Critical couplings of the tail 1/r³ with interior 2 − r, from Birman–Schwinger traces

In the continuum in three dimensions, H = −∇² − g v(r) (ħ = 1, mass ½), with v(r) = 2 − r for r < 1 and v(r) = 1/r³ beyond. Bound states with ℓ = 0 appear at couplings g₁ < g₂ < …. Bound the first two from the sums Tₙ = Σⱼ gⱼ⁻ⁿ, then repeat for ℓ = 1 and for ℓ = 2.

Bounds are rounded outwards (lower ones down, upper ones up). Percentages come from the printed numbers.

At zero energy and r < 1 the radial function is f, with f″ + 2f′/r = −g v f and f(0) = 1, and for r > 1 the decaying radial function is h/r, with h″ = −g v h and h(∞) = 1. They match when the Jost function D(g) = f h + (f′h − f h′), at r = 1, vanishes. In f = Σ(−g)ⁿfₙ and h = Σ(−g)ⁿhₙ, each order multiplies by v and then turns r^p into r^(p+2)/((p + 2)(p + 3)) inside, and r^(−p) into r^(2−p)/((p − 2)(p − 1)) outside. With D = Σ(−g)ⁿdₙ:

f₁ = r²/3 − r³/12 and h₁ = 1/(2r), so at r = 1, f₁ = 1/4, f₁′ = 5/12, h₁′ = −1/2
d₁ = 2/3 + 1 = 5/3 ≈ 1.666667
f₂ = r⁴/30 − r⁵/60 + r⁶/504 and h₂ = 1/(12r²), so at r = 1, f₂ = 47/2520, f₂′ = 13/210, h₂′ = −1/6
d₂ = 29/360 + 11/24 + 1/4 = 71/90 ≈ 0.7888889
f₃ = r⁶/630 − r⁷/840 + 13r⁸/45360 − r⁹/45360 and h₃ = 1/(144r³), so at r = 1, f₃ = 1/1512, f₃′ = 149/45360, h₃′ = −1/48
d₃ = 179/45360 + 25/504 + 7/72 + 1/36 = 1157/6480 ≈ 0.1785494
d₄ = 142523/5987520, d₅ = 188227/89812800, d₆ ≈ 0.0001310862

Decimals are shown rounded, and later steps use unrounded values. D is the determinant Π(1 − g/gⱼ) of a positive kernel, so T₁ = d₁, T₂ = d₁T₁ − 2d₂, and so on by Newton's identities:

T₂ = 25/9 − 71/45 = 6/5 = 1.2
T₃ = 2 − 71/54 + 1157/2160 = 293/240 ≈ 1.2208333
T₄ = 293/144 − 71/75 + 1157/3888 − 142523/1496880 = 1073117/831600 ≈ 1.2904245
T₅ ≈ 1.3726715, T₆ ≈ 1.4619057

Positivity means Tₙ^(−1/n) < g₁ < Tₙ₋₁/Tₙ. By Bonferroni's inequalities, the first zero of D cut off at order n is a lower bound for odd n and an upper one for even n. A validated node count gives 0.93868281 < g₁ < 0.93868282, and brackets give each printed bound's relative error, from the middle of that interval.

n | Tₙ^(−1/n) | Tₙ₋₁/Tₙ | zero at order n
1 | 0.600 (36%) | none | 0.600 (36%)
2 | 0.912 (2.8%) | 1.389 (48%) | none
3 | 0.9356 (0.33%) | 0.983 (4.7%) | 0.913 (2.7%)
4 | 0.93824 (0.047%) | 0.9461 (0.79%) | 0.9412 (0.27%)
5 | 0.938613 (0.0074%) | 0.9401 (0.15%) | 0.93853 (0.016%)
6 | 0.938671 (0.0013%) | 0.93897 (0.031%) | 0.9386894 (0.00070%)

Four traces also define a 2×2 Ritz problem, (T₁ − gT₂)(T₃ − gT₄) = (T₂ − gT₃)², or g² − 11.80720g + 10.24053 = 0. Its roots G₁ ≈ 0.94255 and G₂ ≈ 10.865 give g₁ ≤ 0.9426, 1.9 times closer than T₃/T₄, and g₂ ≤ 10.87. Taking G₂⁻⁴ ≈ 0.0000718 out of T₄ raises that trace's bound from 0.938246 to g₁ ≥ 0.938259, which removes 3.0% of its error. Taking G₁⁻² ≈ 1.1256 out of T₂ gives g₂ ≥ 3.66, which is 20% below the node count's g₂ ≈ 4.5793.

For ℓ = 1, the divisors are (p + 2)(p + 5) and (p − 2)(p + 1), and D = f h + (f′h − f h′)/3:
f₁ = r²/5 − r³/18 and h₁ = 1/(4r), so at r = 1, f₁ = 13/90, f₁′ = 7/30, h₁′ = −1/4
d₁ = 2/9 + 1/3 = 5/9 ≈ 0.5555556
f₂ = r⁴/70 − 7r⁵/900 + r⁶/972 and h₂ = 1/(40r²), so at r = 1, f₂ = 641/85050, f₂′ = 277/11340, h₂′ = −1/20
d₂ = 127/8100 + 73/1080 + 1/24 = 253/2025 ≈ 0.1249383
f₃ = r⁶/1890 − 47r⁷/110250 + 239r⁸/2138400 − r⁹/104976 and h₃ = 1/(720r³), so at r = 1, f₃ ≈ 0.000205036, f₃′ = 112139/112266000, h₃′ = −1/240
d₃ = 138367/257191200 + 9283/2041200 + 43/5400 + 1/360 = 4070449/257191200 ≈ 0.01582655
d₄ ≈ 0.001305051
T₂ = 25/81 − 506/2025 = 119/2025 ≈ 0.05876543
T₃ = 119/3645 − 253/3645 + 4070449/85730400 = 918769/85730400 ≈ 0.01071696
T₄ ≈ 0.0059538649 − 0.0073420515 + 0.0087925269 − 0.0052202048 ≈ 0.002184136
Then g² − 43.23605g + 185.2419 = 0, so 4.625 ≤ g₁ ≤ 4.83 and, from T₃, 8.2 ≤ g₂ ≤ 38.5.

For ℓ = 2, the divisors are (p + 2)(p + 7) and (p − 2)(p + 3), and D = f h + (f′h − f h′)/5:
f₁ = r²/7 − r³/24 and h₁ = 1/(6r), so at r = 1, f₁ = 17/168, f₁′ = 9/56, h₁′ = −1/6
d₁ = 2/15 + 1/5 = 1/3 ≈ 0.3333333
f₂ = r⁴/126 − 19r⁵/4200 + r⁶/1584 and h₂ = 1/(84r²), so at r = 1, f₂ = 1121/277200, f₂′ = 179/13860, h₂′ = −1/42
d₂ = 167/25200 + 43/1680 + 1/60 = 11/225 ≈ 0.04888889
f₃ = r⁶/4158 − 107r⁷/529200 + 401r⁸/7207200 − r⁹/199584 and h₃ = 1/(2016r³), so at r = 1, f₃ = 20191/227026800, f₃′ = 1321/3088800, h₃′ = −1/672
d₃ = 30469/174636000 + 5153/4158000 + 73/35280 + 1/1260 = 13579/3175200 ≈ 0.004276581
d₄ ≈ 0.0002541017
T₂ = 1/9 − 22/225 = 1/75 ≈ 0.01333333
T₃ = 1/225 − 11/675 + 13579/1058400 = 23/23520 ≈ 0.0009778912
T₄ = 23/70560 − 11/16875 + 13579/9525600 − 58575403/57629880000 ≈ 0.00008323205
Then g² − 95.80762g + 965.4465 = 0, so 10.47 ≤ g₁ ≤ 11.45 and, from T₃, 14.7 ≤ g₂ ≤ 84.4.

In these two cases node counts give g₁ ≈ 4.6600 and 10.678, and g₂ ≈ 11.610 and 21.144, so g₂/g₁ goes from 4.88 to 2.49 and 1.98. Bargmann's 1/T₁ now falls short of g₁ by 61% and 72%, and T₂^(−1/2) by 11% and 19%. These intervals don't order the second ℓ = 0 level and the first ℓ = 2 level, which the node count puts at g ≈ 4.5793 and 10.678.